Choosing moments to bound the energy of a seven-site cluster with 15 bonds in the extended Hubbard model

The seven sites have one orbital each, and the 15 bonds are 1–2–…–7, 1–3, 1–4, 1–6, 1–7, 2–7, 3–6, 3–7, 4–6 and 4–7. The Hamiltonian is H = −t Σ hᵢⱼ + U Σ nᵢ↑nᵢ↓ + V Σ (nᵢ − 1)(nⱼ − 1), where hᵢⱼ = Σσ (c†ᵢσ cⱼσ + h.c.) hops along a bond. Here t = 1, U = 4 and V = 1 on the bonds, so energies are in units of t.

E₀ is the lowest energy of this finite lattice model with seven electrons. Which of 11 families of constraints raise a lower bound on it most?

Bounds are rounded outwards (lower ones down, upper ones up), and in the table of candidates, shares between 1.5% and 2% are rounded down. Unless stated otherwise, gaps and percentages come from the printed numbers.

The one-electron levels are −4.571, −1.115, 0.551, 1 (three times) and 2.135, so seven free electrons leave an open shell, with one in the three orbitals at 1, at a total of −9.27. With the interaction, the best determinant found gives E₀ ≤ −4.8509, and a Lanczos vector of spin 1/2 over 1225 determinants gives E₀ ≤ −5.2434. Their difference, 0.3925, serves as the correlation energy.

A ground state chosen with total Sᶻ = ½ makes the matrix ⟨A†B⟩ positive semidefinite for A, B in any list of operators, and has ⟨A†(Σnᵢ − 7)⟩ = ⟨A†(Sᶻ − ½)⟩ = 0, so the least ⟨H⟩ under these conditions is a lower bound. The first list has 1, cᵢσ, nᵢ, nᵢ↑nᵢ↓, cᵢ↑cᵢ↓, the spins Sᵢ and their adjoints. Averaging over the 12 permutations of the sites that preserve H leaves 110 unknown moments, and the bound is −8.6518. No state has the optimal moments found. They make site 5 empty, single and double with probabilities p₀ = 0.000, p₁ = 1.000 and p₂ = 0.000, for which Cauchy–Schwarz limits √(⟨h₄₅⟩² + ⟨h₅₆⟩²) to √(8p₁)(√p₀ + √p₂) = 0.00, yet they have √(0.981² + 0.981²) = 1.39.

At site 2 the equations of motion are
  [c₂↑, H] = −c₁↑ − c₃↑ − c₇↑ + 4n₂↓c₂↑ + φc₂↑,
  [n₂↓c₂↑, H] = 4n₂↓c₂↑ + φn₂↓c₂↑ − (n₂↓c₁↑ − S⁻₂c₁↓ + c†₁↓c₂↑c₂↓) − (n₂↓c₃↑ − S⁻₂c₃↓ + c†₃↓c₂↑c₂↓) − (n₂↓c₇↑ − S⁻₂c₇↓ + c†₇↓c₂↑c₂↓),
where φ = (n₁ − 1) + (n₃ − 1) + (n₇ − 1) is the potential of the other sites.
They suggest some of these 11 candidates, each taken together with adjoints, spin-rotated images and i ↔ j:
- Hubbard operators: nᵢ↓cᵢ↑ on the 7 sites
- bond hops: c†ᵢσ cⱼσ′ on the 15 bonds
- bond pairs: cᵢσ cⱼσ′ on the 15 bonds
- spin-dressed electrons: Sᶻᵢcⱼ↑ + S⁻ᵢcⱼ↓ on the 15 bonds
- pair-dressed holes: c†ⱼ↓cᵢ↑cᵢ↓ on the 15 bonds
- spin twists: Sᵢ×Sⱼ on the 15 bonds
- spin-dressed Hubbard operators: Sᶻᵢ(nⱼ↓ − ½)cⱼ↑ + S⁻ᵢ(nⱼ↑ − ½)cⱼ↓ on the 15 bonds
- distant charge dressings: nᵢcₖ↑ on the 5 pairs i, k two bonds apart
- distant hops: c†ᵢσ cₖσ′ on the 5 pairs i, k two bonds apart
- two-site density matrices: ρ ⪰ 0 on the 15 bonds
- three-site density matrices: ρ ⪰ 0 on the 26 connected triples

Each round tries every candidate left. The table gives the share of the remaining gap that it closes, and the best is kept. A row ends when its family is kept. We stop after six rounds. Figures for sets whose bounds aren't printed use unrounded values.

candidate | round 1 | round 2 | round 3 | round 4 | round 5 | round 6
Hubbard operators | 41% | 18% | 4% | 6% | 34%
bond hops | 68%
bond pairs | 25% | 27% | 19%
spin-dressed electrons | 0% | 19% | 4% | 6%
pair-dressed holes | 19% | 3% | 0.2% | 0.1% | 6% | 13%
spin twists | 0% | 0.3% | <0.1% | <0.1% | 0.1% | 0.1%
spin-dressed Hubbard operators | 0% | 0% | 0% | 0% | 4% | 3%
distant charge dressings | 4% | 1% | 0% | 0% | 4% | 7%
distant hops | 5% | 40%
two-site density matrices | 23% | 6% | 4% | 1% | 1.6% | 0.2%
three-site density matrices | 47% | 24% | 10% | 4% | 6% | 4%

round | added | moments | largest block | seconds for the kept set | E₀ ≥ | gap/correlation energy
1 | bond hops | 334 | 42 | 0.3 | −6.3262 | 276%
2 | distant hops | 436 | 54 | 0.5 | −5.8895 | 165%
3 | bond pairs | 440 | 54 | 0.7 | −5.7642 | 133%
4 | spin-dressed electrons | 554 | 54 | 0.7 | −5.7326 | 125%
5 | Hubbard operators | 605 | 54 | 0.9 | −5.5681 | 83%
6 | pair-dressed holes | 825 | 54 | 1.4 | −5.5274 | 72%

The spin-dressed electrons work together with the bond hops: they raise the bound by under 0.001 in round 1, but by 0.206 in round 2. Once the bond hops are in, the gain from three-site density matrices falls from 1.605 to 0.260. Leaving one family out of the final set multiplies its gap by 3.0 (bond hops), 1.34 (distant hops), 1.11 (bond pairs), 1.65 (spin-dressed electrons), 1.62 (Hubbard operators) and 1.14 (pair-dressed holes).

Here are some uncertified moments of the optima found, beside the symmetry-averaged trial state's. Some spin correlations are left out.

moment | round 1 | round 2 | round 6 | trial state
⟨n₁⟩ | 1.001 | 1.002 | 1.027 | 1.110
⟨n₂⟩ | 1.001 | 1.020 | 1.001 | 0.972
⟨n₄⟩ | 0.978 | 0.963 | 0.939 | 0.761
⟨n₅⟩ | 1.038 | 1.050 | 1.040 | 1.175
⟨n₁↑n₁↓⟩ | 0.077 | 0.088 | 0.112 | 0.149
⟨n₂↑n₂↓⟩ | 0.107 | 0.113 | 0.108 | 0.104
⟨n₄↑n₄↓⟩ | 0.084 | 0.087 | 0.105 | 0.076
⟨n₅↑n₅↓⟩ | 0.119 | 0.124 | 0.127 | 0.196
⟨h₁₂⟩ | 0.728 | 0.690 | 0.668 | 0.731
⟨h₁₃⟩ | 0.327 | 0.356 | 0.313 | 0.220
⟨h₁₄⟩ | 0.470 | 0.425 | 0.437 | 0.401
⟨h₄₅⟩ | 0.908 | 0.860 | 0.854 | 0.669
⟨h₄₆⟩ | 0.416 | 0.549 | 0.536 | 1.355
⟨S₁·S₂⟩ | – | – | −0.207 | −0.268
⟨S₁·S₃⟩ | – | – | 0.024 | 0.160
⟨S₁·S₄⟩ | – | – | −0.080 | −0.015
⟨S₄·S₅⟩ | – | – | −0.233 | −0.054

The mean occupations per one-electron orbital, each rounded on its own, are:

level | round 1 | round 2 | round 6 | trial state
−4.571 | 1.926 | 1.938 | 1.940 | 1.949
−1.115 | 1.987 | 1.859 | 1.791 | 1.830
0.551 | 0.639 | 0.766 | 0.748 | 0.956
1.000 | 0.815 | 0.778 | 0.804 | 0.695
2.135 | 0.003 | 0.102 | 0.109 | 0.182

With the multipliers checked in interval arithmetic, the families kept give −5.5274 ≤ E₀ ≤ −5.2434. For other values of V, here is the bracket with the first list and Hubbard operators, and the share of it that one more family closes.

V | 0 | 0.5 | 2 | 4
E₀ ≤ | −4.567 | −4.847 | −6.287 | −15.613
E₀ ≥ | −6.084 | −6.607 | −9.242 | −18.753
bond hops | 39% | 47% | 68% | 92%
bond pairs | 4% | 7% | 5% | 30%
spin-dressed electrons | 73% | 54% | 1% | 6%
pair-dressed holes | 9% | 16% | 12% | 35%
spin twists | 0% | 0% | 0% | 0%
spin-dressed Hubbard operators | 20% | 15% | 0.5% | 3%
distant charge dressings | 1% | 14% | 41% | 57%
distant hops | 0% | 4% | 16% | 24%
two-site density matrices | 29% | 31% | 23% | 40%
three-site density matrices | 47% | 53% | 49% | 69%